Three-index inequalities that P, Q and G leave violated

Example 1: arsine with the three bonds at As each 16° out of plane, in 6-31G

Arsine (AsH₃, SMILES [AsH3]), with the three bonds at As each 16° out of plane. Its nuclei are fixed at these points, in Å:
As 0 −0.034 0
H2 0.719 0.378 −1.245
H3 −1.438 0.378 0
H4 0.719 0.378 1.245
We keep 8 electrons in 19 localized RHF/6-31G orbitals, and freeze 28 core electrons. Filled in Hartree–Fock: 1 = sp(As), 2 = σ(As–H2), 3 = σ(As–H3), 4 = σ(As–H4). Empty: 5 = σ*(As–H2), 6 = σ*(As–H3), 7 = σ*(As–H4). Outer (empty, and beyond the valence shells): 8–16 = s, px, py, pz, dxy, dyz, dz², dxz, dx²−y² on As; 17 = s on H2; 18 = s on H3; 19 = s on H4.

H is the Hamiltonian in these orbitals, defined by its integrals rounded to doubles, and E₀ is its lowest singlet energy, in this finite basis and not the continuum. Energies are in millihartree, measured from the Hartree–Fock energy, rounded to −2235.52682 hartree. Hartree–Fock means the solution that our iterations reach, which need not be the lowest. Bounds are proved, rounding errors included, and other numbers are only computed. The bounds are rounded outwards, and the windows between them come from the printed numbers. A solve can stop short of its optimum, usually by under 0.1 millihartree, so two solves of the same program can differ slightly.

A lower bound L comes from a semidefinite program that writes H − L as a sum of squares, plus terms that vanish at this electron number and spin. The P, Q and G conditions supply the squares O†O in which O is a sum of terms a_p a_q (P), of terms a†_p a†_q (Q), or of terms a†_p a_q and a constant (G). The T2′ condition supplies (C + u)†(C + u) + (C + v)(C + v)†, whose three-body parts cancel. Here C is a sum of cubic terms a†_p a_q a_r, and u and v are sums of single annihilators. The T1 condition supplies C†C + CC† with C a sum of terms a_p a_q a_r. For a singlet, T1 and T2′ each split by the spin of C, into a doublet and a quartet part. The quartet part of T2′ has no u or v, so it is plain T2. The dual program minimizes the energy over one- and two-electron density matrices that give the vanishing terms a zero mean and no allowed square a negative one. No real state need have these relaxed density matrices. A square's mean is a quadratic form in its coefficients, so each condition says that this form's matrix has no negative eigenvalue. To write it, we normal-order the terms with respect to Hartree–Fock, and count distinct products of spin-orbital operators as orthonormal.

An upper bound comes from a trial state, for which we try two or more choices of orbitals and starting point, suggested by a rough solve with the whole T2′ doublet, and keep the most promising. Apart from the bound, we compute the state's second-order perturbation correction, from a random sample of its terms if there are too many to sum.

A selected-CI trial state of about 400,000 determinants in localized orbitals gives E₀ ≤ −84.3, and second-order perturbation theory would lower its energy by 0.02. P, Q and G give E₀ ≥ −103.9, so the window between the bounds is 19.6 wide.

We show by hand that no state has the relaxed density matrices of P, Q and G. Any C that is cubic in creators and annihilators has {C†, C} = C†C + CC† ≥ 0, and this anticommutator is at most a two-electron operator. To find short C that violate it, we take the terms that weigh most in the lowest eigenvectors of the T1 and T2 matrices, up to 900 for each spin and symmetry, and run a beam search over sums of up to four of them. Here are a few, picked for both violation and variety, with their coefficients rounded to integers. Spin orbitals are written as an orbital's number and a spin, n is a†a, and means are in thousandths. Everything is real, so ⟨{B†, A}⟩ = ⟨{A†, B}⟩.

Inequality 1 is of type T1, on 1 = sp(As), 2 = σ(As–H2), 4 = σ(As–H4), 5 = σ*(As–H2) and 7 = σ*(As–H4).
Let A = a5↑ a2↑ a1↑ and B = a7↑ a4↑ a1↑.
{A†, A} = 1 − n1↑ − n2↑ − n5↑ + n1↑ n2↑ + n1↑ n5↑ + n2↑ n5↑
{B†, B} = 1 − n1↑ − n4↑ − n7↑ + n1↑ n4↑ + n1↑ n7↑ + n4↑ n7↑
{A†, B} = a†2↑ a†5↑ a7↑ a4↑
operator | trial state | relaxed
n1↑ | 986.89 | 973.77
n2↑ | 983.03 | 980.01
n5↑ | 16.18 | 20.96
n1↑ n2↑ | 970.60 | 960.84
n1↑ n5↑ | 13.63 | 10.60
n2↑ n5↑ | 3.54 | 3.35
a†2↑ a†5↑ a7↑ a4↑ | −0.05 | −0.83
n4↑ | 983.03 | 980.01
n7↑ | 16.18 | 20.96
n1↑ n4↑ | 970.60 | 960.84
n1↑ n7↑ | 13.63 | 10.60
n4↑ n7↑ | 3.54 | 3.35
At the relaxed density matrices:
⟨{A†, A}⟩ = 1000 − 973.77 − 980.01 − 20.96 + 960.84 + 10.60 + 3.35 = 0.05
⟨{B†, B}⟩ = 1000 − 973.77 − 980.01 − 20.96 + 960.84 + 10.60 + 3.35 = 0.05
⟨{A†, B}⟩ = −0.83
Take C = A + B. Then ⟨{C†, C}⟩ = 0.05 + 0.05 − 2·0.83 = −1.56.
That is negative, where the trial state gives 3.24. Imposing T1 on these triples of orbitals, with every choice of spins, raises the lower bound by 0.02.

Inequality 2 is of type T1, on 1 = sp(As), 3 = σ(As–H3), 5 = σ*(As–H2) and 6 = σ*(As–H3).
Let A = a6↑ a3↑ a1↑ and B = a5↑ a3↑ a1↑.
{A†, A} = 1 − n1↑ − n3↑ − n6↑ + n1↑ n3↑ + n1↑ n6↑ + n3↑ n6↑
{B†, B} = 1 − n1↑ − n3↑ − n5↑ + n1↑ n3↑ + n1↑ n5↑ + n3↑ n5↑
{A†, B} = −a†6↑ a5↑ + n1↑ a†6↑ a5↑ + n3↑ a†6↑ a5↑
operator | trial state | relaxed
n1↑ | 986.89 | 973.77
n3↑ | 983.02 | 980.00
n6↑ | 16.20 | 20.97
n1↑ n3↑ | 970.59 | 960.83
n1↑ n6↑ | 13.64 | 10.61
n3↑ n6↑ | 3.55 | 3.35
a†6↑ a5↑ | 1.87 | 1.55
n1↑ a†6↑ a5↑ | 2.32 | 3.47
n3↑ a†6↑ a5↑ | 0.67 | −0.11
n5↑ | 16.18 | 20.96
n1↑ n5↑ | 13.63 | 10.60
n3↑ n5↑ | 15.01 | 14.19
At the relaxed density matrices:
⟨{A†, A}⟩ = 1000 − 973.77 − 980.00 − 20.97 + 960.83 + 10.61 + 3.35 = 0.05
⟨{B†, B}⟩ = 1000 − 973.77 − 980.00 − 20.96 + 960.83 + 10.60 + 14.19 = 10.89
⟨{A†, B}⟩ = −1.55 + 3.47 − 0.11 = 1.81
Take C = 5A − B. Then ⟨{C†, C}⟩ = 25·0.05 + 10.89 − 10·1.81 = −5.96.
That is negative, where the trial state gives 43.69. Imposing T1 on these triples of orbitals, with every choice of spins, raises the lower bound by less than 0.01.

Inequality 3 is of type T2, on 1 = sp(As), 3 = σ(As–H3), 9 = outer px(As) and 10 = outer py(As).
Let A = a†3↓ a3↑ a1↑, B = a†1↓ a3↑ a1↑ and D = a†9↓ a10↑ a3↑.
{A†, A} = n3↓ + n1↑ n3↑ − n1↑ n3↓ − n3↑ n3↓
{B†, B} = n1↓ + n1↑ n3↑ − n1↑ n1↓ − n1↓ n3↑
{D†, D} = n9↓ + n3↑ n10↑ − n3↑ n9↓ − n9↓ n10↑
{A†, B} = a†1↓ a3↓ − n1↑ a†1↓ a3↓ − n3↑ a†1↓ a3↓
{A†, D} = a†1↑ a†9↓ a3↓ a10↑
{B†, D} = a†1↑ a†9↓ a1↓ a10↑
operator | trial state | relaxed
n3↓ | 983.02 | 980.00
n1↑ n3↑ | 970.59 | 960.83
n1↑ n3↓ | 971.72 | 962.45
n3↑ n3↓ | 978.76 | 978.00
a†1↓ a3↓ | 2.26 | 3.19
n1↑ a†1↓ a3↓ | 2.02 | 3.73
n3↑ a†1↓ a3↓ | 0.08 | 1.69
a†1↑ a†9↓ a3↓ a10↑ | 1.27 | 1.43
n1↓ | 986.89 | 973.77
n1↑ n1↓ | 980.52 | 962.74
n1↓ n3↑ | 971.72 | 962.45
a†1↑ a†9↓ a1↓ a10↑ | 0.00 | 0.00
n9↓ | 1.73 | 2.93
n3↑ n10↑ | 4.58 | 5.66
n3↑ n9↓ | 1.33 | 1.68
n9↓ n10↑ | 0.24 | 0.59
At the relaxed density matrices:
⟨{A†, A}⟩ = 980.00 + 960.83 − 962.45 − 978.00 = 0.38
⟨{B†, B}⟩ = 973.77 + 960.83 − 962.74 − 962.45 = 9.41
⟨{D†, D}⟩ = 2.93 + 5.66 − 1.68 − 0.59 = 6.32
⟨{A†, B}⟩ = 3.19 − 3.73 − 1.69 = −2.23
⟨{A†, D}⟩ = 1.43
⟨{B†, D}⟩ = 0.00
Take C = 4A + B − D. Then ⟨{C†, C}⟩ = 16·0.38 + 9.41 + 6.32 − 8·2.23 − 8·1.43 + 2·0.00 = −7.47.
That is negative, where the trial state gives 51.18. Imposing T2′ on these triples of orbitals, with every choice of spins and any u and v, raises the lower bound by less than 0.01.

Inequality 4 is of type T1, on 1 = sp(As), 2 = σ(As–H2), 4 = σ(As–H4), 5 = σ*(As–H2), 6 = σ*(As–H3) and 7 = σ*(As–H4).
Let A = a7↑ a1↑ a4↓, B = a5↑ a2↑ a1↓, D = a2↑ a1↑ a5↓ and F = a7↑ a5↑ a6↓.
{A†, A} = 1 − n1↑ − n7↑ − n4↓ + n1↑ n7↑ + n1↑ n4↓ + n4↓ n7↑
{B†, B} = 1 − n2↑ − n5↑ − n1↓ + n2↑ n5↑ + n1↓ n2↑ + n1↓ n5↑
{D†, D} = 1 − n1↑ − n2↑ − n5↓ + n1↑ n2↑ + n1↑ n5↓ + n2↑ n5↓
{F†, F} = 1 − n5↑ − n7↑ − n6↓ + n5↑ n7↑ + n5↑ n6↓ + n6↓ n7↑
{A†, B} = 0
{A†, D} = a†7↑ a†4↓ a5↓ a2↑
{A†, F} = a†1↑ a†4↓ a6↓ a5↑
{B†, D} = −a†5↑ a†1↓ a5↓ a1↑
{B†, F} = −a†2↑ a†1↓ a6↓ a7↑
{D†, F} = 0
operator | trial state | relaxed
n1↑ | 986.89 | 973.77
n7↑ | 16.18 | 20.96
n4↓ | 983.03 | 980.01
n1↑ n7↑ | 13.63 | 10.60
n1↑ n4↓ | 971.73 | 962.46
n4↓ n7↑ | 4.15 | 3.70
a†7↑ a†4↓ a5↓ a2↑ | 0.07 | 0.39
a†1↑ a†4↓ a6↓ a5↑ | 8.46 | 30.64
n2↑ | 983.03 | 980.01
n5↑ | 16.18 | 20.96
n1↓ | 986.89 | 973.77
n2↑ n5↑ | 3.54 | 3.35
n1↓ n2↑ | 971.73 | 962.46
n1↓ n5↑ | 13.90 | 11.65
a†5↑ a†1↓ a5↓ a1↑ | 0.27 | 1.05
a†2↑ a†1↓ a6↓ a7↑ | 8.46 | 30.63
n5↓ | 16.18 | 20.96
n1↑ n2↑ | 970.60 | 960.84
n1↑ n5↓ | 13.90 | 11.65
n2↑ n5↓ | 4.15 | 3.70
n6↓ | 16.20 | 20.97
n5↑ n7↑ | 0.39 | 7.36
n5↑ n6↓ | 0.90 | 7.63
n6↓ n7↑ | 0.90 | 7.63
At the relaxed density matrices:
⟨{A†, A}⟩ = 1000 − 973.77 − 20.96 − 980.01 + 10.60 + 962.46 + 3.70 = 2.02
⟨{B†, B}⟩ = 1000 − 980.01 − 20.96 − 973.77 + 3.35 + 962.46 + 11.65 = 2.72
⟨{D†, D}⟩ = 1000 − 973.77 − 980.01 − 20.96 + 960.84 + 11.65 + 3.70 = 1.45
⟨{F†, F}⟩ = 1000 − 20.96 − 20.96 − 20.97 + 7.36 + 7.63 + 7.63 = 959.73
⟨{A†, D}⟩ = 0.39
⟨{A†, F}⟩ = 30.64
⟨{B†, D}⟩ = −1.05
⟨{B†, F}⟩ = −30.63
Take C = 15A − 14B − 13D − F. Then ⟨{C†, C}⟩ = 225·2.02 + 196·2.72 + 169·1.45 + 959.73 − 390·0.39 − 30·30.64 − 364·1.05 − 28·30.63 = −118.74.
That is negative, where the trial state gives 2137.29. Imposing T1 on these triples of orbitals, with every choice of spins, raises the lower bound by 0.04.

Inequality 5 is of type T2, on 1 = sp(As), 2 = σ(As–H2), 3 = σ(As–H3) and 4 = σ(As–H4).
Let A = a†2↓ a2↑ a1↑, B = a†1↓ a2↑ a1↑, D = a†4↓ a2↑ a1↑ and F = a†3↓ a2↑ a1↑.
{A†, A} = n2↓ + n1↑ n2↑ − n1↑ n2↓ − n2↑ n2↓
{B†, B} = n1↓ + n1↑ n2↑ − n1↑ n1↓ − n1↓ n2↑
{D†, D} = n4↓ + n1↑ n2↑ − n1↑ n4↓ − n2↑ n4↓
{F†, F} = n3↓ + n1↑ n2↑ − n1↑ n3↓ − n2↑ n3↓
{A†, B} = a†1↓ a2↓ − n1↑ a†1↓ a2↓ − n2↑ a†1↓ a2↓
{A†, D} = a†4↓ a2↓ − n1↑ a†4↓ a2↓ − n2↑ a†4↓ a2↓
{A†, F} = a†3↓ a2↓ − n1↑ a†3↓ a2↓ − n2↑ a†3↓ a2↓
{B†, D} = a†4↓ a1↓ − n1↑ a†4↓ a1↓ − n2↑ a†4↓ a1↓
{B†, F} = a†3↓ a1↓ − n1↑ a†3↓ a1↓ − n2↑ a†3↓ a1↓
{D†, F} = a†3↓ a4↓ − n1↑ a†3↓ a4↓ − n2↑ a†3↓ a4↓
operator | trial state | relaxed
n2↓ | 983.03 | 980.01
n1↑ n2↑ | 970.60 | 960.84
n1↑ n2↓ | 971.73 | 962.46
n2↑ n2↓ | 978.78 | 978.01
a†1↓ a2↓ | 2.25 | 3.19
n1↑ a†1↓ a2↓ | 2.01 | 3.73
n2↑ a†1↓ a2↓ | 0.08 | 1.69
a†4↓ a2↓ | 2.54 | 1.37
n1↑ a†4↓ a2↓ | 2.31 | 1.29
n2↑ a†4↓ a2↓ | 1.43 | 0.42
a†3↓ a2↓ | 2.54 | 1.37
n1↑ a†3↓ a2↓ | 2.31 | 1.29
n2↑ a†3↓ a2↓ | 1.43 | 0.42
n1↓ | 986.89 | 973.77
n1↑ n1↓ | 980.52 | 962.74
n1↓ n2↑ | 971.73 | 962.46
a†4↓ a1↓ | 2.25 | 3.19
n1↑ a†4↓ a1↓ | 2.01 | 3.73
n2↑ a†4↓ a1↓ | 2.33 | 3.81
a†3↓ a1↓ | 2.26 | 3.19
n1↑ a†3↓ a1↓ | 2.02 | 3.73
n2↑ a†3↓ a1↓ | 2.33 | 3.82
n4↓ | 983.03 | 980.01
n1↑ n4↓ | 971.73 | 962.46
n2↑ n4↓ | 967.15 | 967.04
a†3↓ a4↓ | 2.54 | 1.37
n1↑ a†3↓ a4↓ | 2.31 | 1.29
n2↑ a†3↓ a4↓ | 2.52 | 1.36
n3↓ | 983.02 | 980.00
n1↑ n3↓ | 971.72 | 962.45
n2↑ n3↓ | 967.14 | 967.03
At the relaxed density matrices:
⟨{A†, A}⟩ = 980.01 + 960.84 − 962.46 − 978.01 = 0.38
⟨{B†, B}⟩ = 973.77 + 960.84 − 962.74 − 962.46 = 9.41
⟨{D†, D}⟩ = 980.01 + 960.84 − 962.46 − 967.04 = 11.35
⟨{F†, F}⟩ = 980.00 + 960.84 − 962.45 − 967.03 = 11.36
⟨{A†, B}⟩ = 3.19 − 3.73 − 1.69 = −2.23
⟨{A†, D}⟩ = 1.37 − 1.29 − 0.42 = −0.34
⟨{A†, F}⟩ = 1.37 − 1.29 − 0.42 = −0.34
⟨{B†, D}⟩ = 3.19 − 3.73 − 3.81 = −4.35
⟨{B†, F}⟩ = 3.19 − 3.73 − 3.82 = −4.36
⟨{D†, F}⟩ = 1.37 − 1.29 − 1.36 = −1.28
Take C = 4A + 2B + D + F. Then ⟨{C†, C}⟩ = 16·0.38 + 4·9.41 + 11.35 + 11.36 − 16·2.23 − 8·0.34 − 8·0.34 − 4·4.35 − 4·4.36 − 2·1.28 = −12.09.
That is negative, where the trial state gives 62.45. Imposing T2′ on these triples of orbitals, with every choice of spins and any u and v, raises the lower bound by 0.01.

Now we try longer operators. For each condition below we find the lowest eigenvector of its whole matrix at the relaxed density matrices of P, Q and G. We rank its cubic terms by their squared coefficient times their diagonal element's height above that eigenvalue. We take the highest, with every choice of spins on the same orbitals, and impose the condition on those alone, with any u and v for T2′. The eigenvalues are those of that smaller matrix, in thousandths. A negative eigenvalue is a violation, and any above −0.05 is shown as 0.

T2′ doublet:
cubic terms | lowest eigenvalue | fifth | E₀ ≥ | gain
19 | −1.7 | 0 | −103.8 | 0.1
52 | −8.3 | −0.2 | −103.0 | 0.9
164 | −15.3 | −5.8 | −99.9 | 4.0
455 | −19.2 | −12.0 | −94.2 | 9.7
1341 | −20.8 | −15.1 | −88.6 | 15.3
3582 | −21.0 | −16.4 | −86.2 | 17.7
6859 (all) | −21.0 | −16.7 | −84.8 | 19.1

Example 2: AsH at 2.35 Å (singlet), in cc-pVDZ

The definitions and methods carry over from above, with every symbol now referring to this example.

AsH, with its nuclei 2.35 Å apart along z. We keep 6 electrons in 18 localized RHF/cc-pVDZ orbitals, and freeze 28 core electrons. Filled in Hartree–Fock: 1 = s(As), 2 = px(As), 3 = σ(As–H). Empty: 4 = py(As), 5 = σ*(As–H). Outer (empty, and beyond the valence shells): 6–14 = s, px, py, pz, dxy, dyz, dz², dxz, dx²−y² on As; 15–18 = s, px, py, pz on H.

Energies are in millihartree, measured from the Hartree–Fock energy, rounded to −2234.57272 hartree.

A selected-CI trial state of about 33,000 determinants in natural orbitals gives E₀ ≤ −147.2, and second-order perturbation theory would lower its energy by 0.02. P, Q and G give E₀ ≥ −182.5, so the window between the bounds is 35.3 wide.

Inequality 1 is of type T2, on 2 = px(As), 4 = py(As), 10 = outer dxy(As) and 14 = outer dx²−y²(As).
Let A = a†14↓ a14↑ a2↑ and B = a†10↓ a14↑ a4↑.
{A†, A} = n14↓ + n2↑ n14↑ − n2↑ n14↓ − n14↑ n14↓
{B†, B} = n10↓ + n4↑ n14↑ − n4↑ n10↓ − n10↓ n14↑
{A†, B} = −a†2↑ a†10↓ a14↓ a4↑
operator | trial state | relaxed
n14↓ | 2.7 | 9.1
n2↑ n14↑ | 0.3 | 0.4
n2↑ n14↓ | 0.8 | 5.4
n14↑ n14↓ | 0.3 | 3.5
a†2↑ a†10↓ a14↓ a4↑ | 0.4 | −3.5
n10↓ | 9.3 | 9.1
n4↑ n14↑ | 0.2 | 0.5
n4↑ n10↓ | 7.1 | 5.2
n10↓ n14↑ | 0.0 | 0.9
At the relaxed density matrices:
⟨{A†, A}⟩ = 9.1 + 0.4 − 5.4 − 3.5 = 0.6
⟨{B†, B}⟩ = 9.1 + 0.5 − 5.2 − 0.9 = 3.5
⟨{A†, B}⟩ = 3.5
Take C = 2A − B. Then ⟨{C†, C}⟩ = 4·0.6 + 3.5 − 4·3.5 = −8.1.
That is negative, where the trial state gives 11.6. Imposing T2′ on these triples of orbitals, with every choice of spins and any u and v, raises the lower bound by 0.23.

Inequality 2 is of type T2, on 1 = s(As), 3 = σ(As–H) and 5 = σ*(As–H).
Let A = a†1↓ a3↑ a1↑, B = a†1↓ a5↑ a3↑ and D = a†1↓ a5↑ a1↑.
{A†, A} = n1↓ + n1↑ n3↑ − n1↑ n1↓ − n1↓ n3↑
{B†, B} = n1↓ + n3↑ n5↑ − n1↓ n3↑ − n1↓ n5↑
{D†, D} = n1↓ + n1↑ n5↑ − n1↑ n1↓ − n1↓ n5↑
{A†, B} = −n3↑ a†1↑ a5↑ + n1↓ a†1↑ a5↑
{A†, D} = n1↑ a†3↑ a5↑ − n1↓ a†3↑ a5↑
{B†, D} = n5↑ a†3↑ a1↑ − n1↓ a†3↑ a1↑
operator | trial state | relaxed
n1↓ | 972.4 | 964.6
n1↑ n3↑ | 873.6 | 870.0
n1↑ n1↓ | 953.2 | 959.7
n1↓ n3↑ | 879.0 | 871.1
n3↑ a†1↑ a5↑ | 16.1 | 14.4
n1↓ a†1↑ a5↑ | 17.2 | 20.1
n1↑ a†3↑ a5↑ | 18.5 | 18.6
n1↓ a†3↑ a5↑ | 16.6 | 20.1
n3↑ n5↑ | 8.2 | 10.6
n1↓ n5↑ | 92.6 | 95.8
n5↑ a†3↑ a1↑ | 16.8 | 18.0
n1↓ a†3↑ a1↑ | 14.4 | 13.4
n1↑ n5↑ | 89.7 | 95.1
At the relaxed density matrices:
⟨{A†, A}⟩ = 964.6 + 870.0 − 959.7 − 871.1 = 3.8
⟨{B†, B}⟩ = 964.6 + 10.6 − 871.1 − 95.8 = 8.3
⟨{D†, D}⟩ = 964.6 + 95.1 − 959.7 − 95.8 = 4.2
⟨{A†, B}⟩ = −14.4 + 20.1 = 5.7
⟨{A†, D}⟩ = 18.6 − 20.1 = −1.5
⟨{B†, D}⟩ = 18.0 − 13.4 = 4.6
Take C = A − B + D. Then ⟨{C†, C}⟩ = 3.8 + 8.3 + 4.2 − 2·5.7 − 2·1.5 − 2·4.6 = −7.3.
That is negative, where the trial state gives 35.9. Imposing T2′ on these triples of orbitals, with every choice of spins and any u and v, raises the lower bound by 0.04.

Inequality 3 is of type T2, on 2 = px(As), 4 = py(As), 5 = σ*(As–H), 10 = outer dxy(As), 11 = outer dyz(As) and 13 = outer dxz(As).
Let A = a†10↓ a5↓ a10↑, B = a†11↑ a10↑ a2↑, D = a†13↑ a10↑ a4↑ and F = a†10↓ a11↓ a2↑.
{A†, A} = n10↓ + n5↓ n10↑ − n10↑ n10↓ − n5↓ n10↓
{B†, B} = n11↑ + n2↑ n10↑ − n2↑ n11↑ − n10↑ n11↑
{D†, D} = n13↑ + n4↑ n10↑ − n4↑ n13↑ − n10↑ n13↑
{F†, F} = n10↓ − n2↑ n10↓ + n2↑ n11↓ − n10↓ n11↓
{A†, B} = −a†11↑ a†5↓ a10↓ a2↑
{A†, D} = −a†13↑ a†5↓ a10↓ a4↑
{A†, F} = a†10↑ a†5↓ a11↓ a2↑
{B†, D} = −a†2↑ a†13↑ a11↑ a4↑
{B†, F} = a†10↑ a†10↓ a11↓ a11↑
{D†, F} = 0
operator | trial state | relaxed
n10↓ | 9.27 | 9.05
n5↓ n10↑ | 0.83 | 2.14
n10↑ n10↓ | 0.77 | 3.45
n5↓ n10↓ | 0.86 | 3.24
a†11↑ a†5↓ a10↓ a2↑ | 1.70 | 3.27
a†13↑ a†5↓ a10↓ a4↑ | 1.72 | 3.28
a†10↑ a†5↓ a11↓ a2↑ | 0.18 | 0.39
n11↑ | 4.56 | 7.79
n2↑ n10↑ | 1.71 | 0.48
n2↑ n11↑ | 1.50 | 3.24
n10↑ n11↑ | 0.09 | 1.15
a†2↑ a†13↑ a11↑ a4↑ | 0.00 | −0.55
a†10↑ a†10↓ a11↓ a11↑ | 0.52 | 2.61
n13↑ | 4.61 | 7.83
n4↑ n10↑ | 1.69 | 0.47
n4↑ n13↑ | 1.47 | 3.23
n10↑ n13↑ | 0.09 | 1.15
n2↑ n10↓ | 7.11 | 5.15
n2↑ n11↓ | 1.41 | 2.93
n10↓ n11↓ | 0.09 | 1.15
At the relaxed density matrices:
⟨{A†, A}⟩ = 9.05 + 2.14 − 3.45 − 3.24 = 4.50
⟨{B†, B}⟩ = 7.79 + 0.48 − 3.24 − 1.15 = 3.88
⟨{D†, D}⟩ = 7.83 + 0.47 − 3.23 − 1.15 = 3.92
⟨{F†, F}⟩ = 9.05 − 5.15 + 2.93 − 1.15 = 5.68
⟨{A†, B}⟩ = −3.27
⟨{A†, D}⟩ = −3.28
⟨{A†, F}⟩ = 0.39
⟨{B†, D}⟩ = 0.55
⟨{B†, F}⟩ = 2.61
Take C = 2A + 2B + D − F. Then ⟨{C†, C}⟩ = 4·4.50 + 4·3.88 + 3.92 + 5.68 − 8·3.27 − 4·3.28 − 4·0.39 + 4·0.55 − 4·2.61 = −5.96.
That is negative, where the trial state gives 37.54. Imposing T2′ on these triples of orbitals, with every choice of spins and any u and v, raises the lower bound by 0.02.

Inequality 4 is of type T2, on 1 = s(As), 2 = px(As), 4 = py(As), 10 = outer dxy(As), 12 = outer dz²(As) and 14 = outer dx²−y²(As).
Let A = a†1↓ a4↑ a1↑, B = a†4↓ a12↑ a1↑, D = a†10↓ a2↑ a1↑ and F = a†14↓ a4↑ a1↑.
{A†, A} = n1↓ + n1↑ n4↑ − n1↑ n1↓ − n1↓ n4↑
{B†, B} = n4↓ + n1↑ n12↑ − n1↑ n4↓ − n4↓ n12↑
{D†, D} = n10↓ + n1↑ n2↑ − n1↑ n10↓ − n2↑ n10↓
{F†, F} = n14↓ + n1↑ n4↑ − n1↑ n14↓ − n4↑ n14↓
{A†, B} = −a†4↑ a†4↓ a1↓ a12↑
{A†, D} = −a†4↑ a†10↓ a1↓ a2↑
{A†, F} = a†14↓ a1↓ − n1↑ a†14↓ a1↓ − n4↑ a†14↓ a1↓
{B†, D} = −a†12↑ a†10↓ a4↓ a2↑
{B†, F} = −a†12↑ a†14↓ a4↓ a4↑
{D†, F} = −a†2↑ a†14↓ a10↓ a4↑
operator | trial state | relaxed
n1↓ | 972.44 | 964.59
n1↑ n4↑ | 472.65 | 470.28
n1↑ n1↓ | 953.21 | 959.66
n1↓ n4↑ | 479.30 | 474.02
a†4↑ a†4↓ a1↓ a12↑ | −0.59 | −2.17
a†4↑ a†10↓ a1↓ a2↑ | −25.55 | −28.29
a†14↓ a1↓ | −4.81 | −4.69
n1↑ a†14↓ a1↓ | −4.81 | −4.96
n4↑ a†14↓ a1↓ | 0.45 | 25.89
n4↓ | 489.41 | 487.33
n1↑ n12↑ | 3.52 | 2.94
n1↑ n4↓ | 479.30 | 474.02
n4↓ n12↑ | 1.78 | 2.03
a†12↑ a†10↓ a4↓ a2↑ | 0.08 | 15.96
a†12↑ a†14↓ a4↓ a4↑ | −21.07 | −15.88
n10↓ | 9.27 | 9.05
n1↑ n2↑ | 483.38 | 474.53
n1↑ n10↓ | 3.14 | 1.43
n2↑ n10↓ | 7.11 | 5.15
a†2↑ a†14↓ a10↓ a4↑ | −0.09 | 3.74
n14↓ | 2.68 | 9.08
n1↑ n14↓ | 2.03 | 1.45
n4↑ n14↓ | 0.69 | 4.89
At the relaxed density matrices:
⟨{A†, A}⟩ = 964.59 + 470.28 − 959.66 − 474.02 = 1.19
⟨{B†, B}⟩ = 487.33 + 2.94 − 474.02 − 2.03 = 14.22
⟨{D†, D}⟩ = 9.05 + 474.53 − 1.43 − 5.15 = 477.00
⟨{F†, F}⟩ = 9.08 + 470.28 − 1.45 − 4.89 = 473.02
⟨{A†, B}⟩ = 2.17
⟨{A†, D}⟩ = 28.29
⟨{A†, F}⟩ = −4.69 + 4.96 − 25.89 = −25.62
⟨{B†, D}⟩ = −15.96
⟨{B†, F}⟩ = 15.88
⟨{D†, F}⟩ = −3.74
Take C = 15A − 4B − D + F. Then ⟨{C†, C}⟩ = 225·1.19 + 16·14.22 + 477.00 + 473.02 − 120·2.17 − 30·28.29 − 30·25.62 − 8·15.96 − 8·15.88 + 2·3.74 = −679.65.
That is negative, where the trial state gives 2954.93. Imposing T2′ on these triples of orbitals, with every choice of spins and any u and v, raises the lower bound by 0.06.

Now we try longer operators.

T2′ doublet:
cubic terms | lowest eigenvalue | fifth | E₀ ≥ | gain
12 | −4.9 | 0 | −182.4 | 0.1
42 | −32.1 | 0 | −176.7 | 5.8
135 | −42.8 | −6.6 | −170.4 | 12.1
402 | −44.9 | −14.1 | −164.7 | 17.8
5832 (all) | −45.1 | −17.5 | −150.6 | 31.9